Weighted clusters for the spin-1 XY model with single-ion anisotropy on a three-coordinated tetragonal net, J = (1, 0.3), Δ = 0, D = 4

Spins 1 sit on an infinite three-coordinated tetragonal net. Its 3D cell has eight sites (A1 to A8), and A8(1,0,0) is A8 shifted by (1,0,0) cells. Each cell's twelve bonds form two symmetry classes:
class 1, J₁ = 1: A1–A2, A1–A4, A2–A3, A3–A4, A5–A6, A5–A8, A6–A7, A7–A8 (making squares)
class 2, J₂ = 0.3: A1–A8(1,0,0), A2–A5, A3–A6(0,−1,0), A4–A7(0,−1,−1) (making dimers)
H = Σ J (SˣᵢSˣⱼ + SʸᵢSʸⱼ + Δ SᶻᵢSᶻⱼ) + D Σ (Sᶻᵢ)² counts each bond once, with Δ = 0, D = 4 and ħ = 1. Bound the ground-state energy per site, e.

Bounds are rounded outwards (lower ones down, upper ones up), and the levels in the term-by-term sum down. Gaps and percentages come from the printed numbers.

Let t₁, t₂ be the means of ⟨SˣSˣ + SʸSʸ⟩ over each class, z₁, z₂ those of ⟨SᶻSᶻ⟩ over each class and q that of ⟨(Sᶻ)²⟩ over the sites. Then e = t₁ + 0.15 t₂ + 4q. One bond splits by its total Sᶻ, with levels ±√2, 0, −1, 1, 0 in class 1; ±√0.18, 0, −0.3, 0.3, 0 in class 2. (Sᶻ)² is 0 or 1. Term by term, e ≥ −1.4143 − (1/2) × 0.4243 > −1.6265.

Any state bounds e from above. These repeat a unit along the given cell vectors, perhaps with commuting or disjoint gates on top, so that interval arithmetic can evaluate them on the infinite lattice.
optimized unit | repeated by | e ≤
eight unentangled spins | (1,0,0) (0,1,0) (0,0,1) | −0.0195
one 8-site cluster | (1,0,0) (0,1,0) (0,0,1) | −0.2596
one 8-site cluster joined by two 3-site and one 2-site gate | (1,0,0) (0,1,0) (0,0,1) | −0.2664

For Anderson's cluster bound, spread one cell's total couplings, 8 for t₁, 1.2 for t₂, 0 for z₁, 0 for z₂ and 32 for q, over the matching terms in a cluster, to make an operator W. Averaged over its symmetry copies, ⟨W⟩ = 8e in the ground state, so e ≥ λ/8 for its lowest eigenvalue λ. The weights can be tuned, and other terms added with weights that cancel over equivalent places, since neither changes that average. These are five of 21 clusters tried with tuned weights, each the best trade-off of bound and simplicity in its size range, except III, picked as a weaker contrast:
I, A1 with its three neighbours: A1, A8(1,0,0), A2, A4
II, A1 with its three neighbours and one further site: A1, A8(1,0,0), A2, A4, A3
III, a class-2 bond with its four neighbours: A1, A8(1,0,0), A2, A4, A5(1,0,0), A7(1,0,0)
IV, A1 with its three neighbours and three further sites: A1, A8(1,0,0), A2, A4, A3, A5, A7(0,−1,−1)
V, a class-1 square with its four neighbours: A1, A2, A3, A4, A5, A6(0,−1,0), A8(1,0,0), A7(0,−1,−1)

The table has certified lower bounds on e, with the number of free weights in brackets. The gap is from a row's best bound to the best trial state's energy, relative to 2.9331, that state's depth below the infinite-temperature energy 8/3.
cluster | sites | bonds by class | equal weights | tuned weights | added pair terms | added three-site terms | gap | seconds
I | 4 | 2+1 | −0.4680 | −0.3206 (2) | none free | none free | 1.8% | 0.2
II | 5 | 4+1 | −0.3494 | −0.2878 (5) | −0.2864 (9) | −0.2864 (21) | 0.68% | 0.6
III | 6 | 4+1 | −0.3834 | −0.3082 (1) | none free | none free | 1.4% | 1
IV | 7 | 4+3 | −0.4550 | −0.2758 (8) | −0.2745 (22) | −0.2740 (95) | 0.26% | 16
V | 8 | 4+4 | −0.5063 | −0.2735 (1) | none free | not run | 0.24% | 2
On V, tuned weights close 97% of the gap from −0.5063 and added pair terms none. The 5 sites of II beat the 6 of III by 0.0218.

Number the sites of V from 1 to 8. Each row's terms share its weight evenly.
for | terms | equal weight | mean in a ground state of that W | tuned weight
t₁ | 1–2, 1–4, 2–3, 3–4 | 8 | −0.899 | 8
t₂ | 1–7, 2–5, 3–6, 4–8 | 1.2 | −0.150 | 1.2
z₁ | 1–2, 1–4, 2–3, 3–4 | 0 | −0.087 | 0
z₂ | 1–7, 2–5, 3–6, 4–8 | 0 | −0.002 | 0
q | 1, 2, 3, 4 | 16 | 0.204 | 31.8
q | 5, 6, 7, 8 | 16 | 0.003 | 0.2
Equal weights let q be 0.003 on site 5 but 0.204 on the equivalent site 1. Tuning gives these two terms the weights 0.050 and 8.0, and both means become 0.073 in a mixture of the tuned W's lowest states. For total Sᶻ = 0, 1, 2, 3, 4, W's lowest levels are −2.1881, −2.1558, −2.0980, −2.0185, −1.9191, and no other sector goes below the least of them. With these rounded weights, interval Cholesky factorization proves W ≥ −2.1881, so e ≥ −0.2736. The table's −0.2735 comes from a separate certificate, with the weights tuned to seven decimals.

The best lower bound is the table's entry for V with tuned weights, whose certificate isn't printed. So −0.2735 ≤ e ≤ −0.2664, which is 0.2469 to 0.2540 below the unentangled state's −0.0195. Diagonalizing 8 sites with periods (1,0,0) (0,1,0) (0,0,1) gives an uncertified −0.2733.
uncertified mean | optimum of cluster V | best trial state | difference × coefficient in e
t₁ | −0.5315 | −0.5158 | 0.0157
t₂ | −0.2199 | −0.1282 | 0.0138
z₁ | −0.0308 | −0.0300 | 0.0000
z₂ | −0.0039 | −0.0021 | 0.0000
q | 0.0728 | 0.0671 | −0.0228
The last column adds up to 0.0067, which differs from cluster V's gap of 0.0071 owing to rounding.

Retuning cluster IV, without added terms, at other values of D gives these bounds, beside some of its uncertified means:
D | e ≥ | q
1 | −0.8565 | 0.37
2 | −0.5543 | 0.24
3 | −0.3746 | 0.13
5 | −0.2174 | 0.05
6 | −0.1794 | 0.03
8 | −0.1330 | 0.02
Used as a trial state at another D, the original ground state has energy e + (q)(D − 4), which can't be below that row's bound. Since e ≤ −0.2664, D = 5 gives q ≥ (−0.2174 + 0.2664)/1 ≥ 0.049 and D = 3 gives q ≤ (−0.3746 + 0.2664)/(−1) ≤ 0.109.